Bounds on the magnetization curve of the mixed-spin (1, 1/2) Heisenberg antiferromagnet on the pendant-spin square-octagon lattice, J = (1, 1, 1)

Spins 1 (A sites) and 1/2 (B sites) sit on the infinite square-octagon lattice with one extra site hanging from every site. Its 2D cell has eight sites (A1 to A4, B1 to B4), and A3(0,−1) is A3 shifted by (0,−1) cells. Each cell's ten bonds form three symmetry classes:
class 1, J₁ = 1: A1–A2, A1–A4, A2–A3, A3–A4 (making squares)
class 2, J₂ = 1: A1–A3(0,−1), A2–A4(−1,0) (making dimers)
class 3, J₃ = 1: A1–B1, A2–B2, A3–B3, A4–B4 (to the pendant sites, making dimers)
H = Σ J Sᵢ·Sⱼ − h Σ Sᶻᵢ counts each bond once, with ħ = 1. Bound the ground-state energy per site e at every h ≥ 0, and the field h* at which all spins become polarized.

Decimal bounds and ranges are rounded outwards (lower ends down, upper ends up). Gaps come from the rounded bounds.

Let c₁, c₂, c₃ be the mean of ⟨S·S⟩ over each class, and m that of ⟨Sᶻ⟩, which by site letter is m = (1/2)m(A) + (1/2)m(B). Then e = (1/2)c₁ + (1/4)c₂ + (1/2)c₃ − hm. A piece with total spin T has Tᶻ ≤ T, so any rising line under its levels, plotted against T, is an operator inequality in Tᶻ. Averaged over the piece's symmetry copies, it holds for these means in any state. S₁, S₂, … are a piece's spins as listed, and a sum of spins shares its letter with its quantum number.

The bond A1–A2 has levels −2, −1, 1 at T = 0, 1, 2, so c₁ ≥ max[−2, 2m(A) − 2, 4m(A) − 3].
The bond A1–A3(0,−1) likewise gives c₂ ≥ max[−2, 2m(A) − 2, 4m(A) − 3].
The bond B1–A1 has levels −1, 1/2 at T = 1/2, 3/2, so c₃ ≥ max[−1, (3/2)m(A) + (3/2)m(B) − 7/4].
(a) On the four-arm star {A1, B1, A2, A4, A3(0,−1)}, K = S₂+S₃+S₄+S₅ and T = S₁+K give S₁·K = (1/2)T(T+1) − (1/2)K(K+1) − 1. Its lowest level for each T is −5/2, −7/2, −9/2, −1, 7/2 at T = 1/2, 3/2, 5/2, 7/2, 9/2, and Tᶻ averages to 4m(A) + m(B). So
  2c₁ + c₂ + c₃ ≥ max[−9/2, 14m(A) + (7/2)m(B) − 53/4, 18m(A) + (9/2)m(B) − 67/4].
(b) On the two-arm star {A1, B1, A2}, K = S₂+S₃ and T = S₁+K give S₁·K = (1/2)T(T+1) − (1/2)K(K+1) − 1. Its lowest level for each T is −5/2, −1, 3/2 at T = 1/2, 3/2, 5/2, and Tᶻ averages to 2m(A) + m(B). So
  c₁ + c₃ ≥ max[−5/2, 3m(A) + (3/2)m(B) − 13/4, 5m(A) + (5/2)m(B) − 19/4].

Minimizing e under these, with c₁ ≤ 1, c₂ ≤ 1, c₃ ≤ 1/2, |m(A)| ≤ 1 and |m(B)| ≤ 1/2, gives a broken line:
h | optimal c₁, c₂, c₃ | optimal m(A), m(B) | e ≥
0 to 3/4 | −21/20, −7/5, −1 | 3/10, 1/5 | −11/8 − (1/4)h
3/4 to 4 | −15/13, −20/13, −17/26 | 3/13, 1/2 | −67/52 − (19/52)h
4 to 7 | −3/4, −1, −1/4 | 1/2, 1/2 | −3/4 − (1/2)h
above 7 | 1, 1, 1/2 | 1, 1/2 | 1 − (3/4)h
As e is concave in h, and its slope is at least −3/4, only the corners need proof, each by a positive combination of the inequalities:
  h = 0: e = (1/4)c₃ + (1/4)(2c₁ + c₂ + c₃) ≥ −1/4 − 9/8 = −11/8
  h = 3/4: e = (1/8)(2c₃ − 3m(A) − 3m(B)) + (1/4)(2c₁ + c₂ + c₃) ≥ −7/16 − 9/8 = −25/16
  h = 4: e = (5/4)(−m(B)) + (1/4)(c₂ − 2m(A)) + (1/4)(2c₁ + 2c₃ − 6m(A) − 3m(B)) ≥ −5/8 − 1/2 − 13/8 = −11/4
  h = 7: e = (9/4)(−m(B)) + (1/4)(c₂ − 4m(A)) + (1/4)(2c₁ + 2c₃ − 10m(A) − 5m(B)) ≥ −9/8 − 3/4 − 19/8 = −17/4

Trial states give upper bounds. In the cone state the spins have azimuth 0° at A1, 180° at A2, 0° at A3, 180° at A4, 180° at B1, 0° at B2, 180° at B3, 0° at B4, advancing by 180° and 180° per cell along the axes, and one polar angle θ. So e ≤ −sin²θ + cos²θ − (3/4)h cos θ, which is least at cos θ = (3/16)h, up to 1.
State 1 has each class-1 square at its lowest level with T = Tᶻ = 1, shared equally by its sites, and the other spins up: c₁ = −5/4, c₂ = 1/16, c₃ = 1/8 and m = 3/8, so e ≤ −35/64 − (3/8)h.
State 2 has each class-1 square at its lowest level with T = Tᶻ = 2, shared equally by its sites, and the other spins up: c₁ = −3/4, c₂ = 1/4, c₃ = 1/4 and m = 1/2, so e ≤ −3/16 − (1/2)h.
State 3 has each class-1 square at its lowest level with T = Tᶻ = 3, shared equally by its sites, and the other spins up: c₁ = 0, c₂ = 9/16, c₃ = 3/8 and m = 5/8, so e ≤ 21/64 − (5/8)h.
State 4 has all spins up: c₁ = 1, c₂ = 1, c₃ = 1/2 and m = 3/4, so e ≤ 1 − (3/4)h.

The pieces are added one at a time below. Gaps are relative to 1.000, the size of the trial energy at h = 0. The last column is what the inequalities allow once e is at most the trial energy, before that is rounded.
h | e ≥ from bonds | with (a) | with (b) | e ≤ | gap | m over its saturated value
0 | −2.000 | −1.375 | −1.375 | −1.000 (cone) | 38% | ≤ 0.59
1 | −2.250 | −1.667 | −1.654 | −1.070 (cone) | 58% | ≤ 0.71
2 | −2.500 | −2.084 | −2.020 | −1.296 (state 1) | 72% | ≤ 0.79
3 | −2.750 | −2.500 | −2.385 | −1.687 (state 2) | 70% | 0.13 to 0.86
4 | −3.000 | −2.917 | −2.750 | −2.187 (state 2) | 56% | 0.27 to 0.92
5 | −3.375 | −3.375 | −3.250 | −2.796 (state 3) | 45% | 0.38 to 0.97
6 | −3.875 | −3.875 | −3.750 | −3.500 (state 4) | 25% | 0.50 to 1.00

Above h = 7 the lower bound equals the polarized state's energy, so h* ≤ 7. The cone is lower than that state up to h = 16/3. Small tilts εu, with u = −5, 5, −5, 5, 1, −1, 1, −1 on A1, A2, A3, A4, B1, B2, B3, B4 and reversed with each step along the first or second axis, do better. As Σ(uᵢ − uⱼ)² is 400, 200 and 144 by class, they change a cell's energy by ε²/2 times hΣSᵢuᵢ² − ΣJSᵢSⱼ(uᵢ − uⱼ)² = 102h − 672, which is negative for h < 112/17. So 6.588 ≤ h* ≤ 7.000.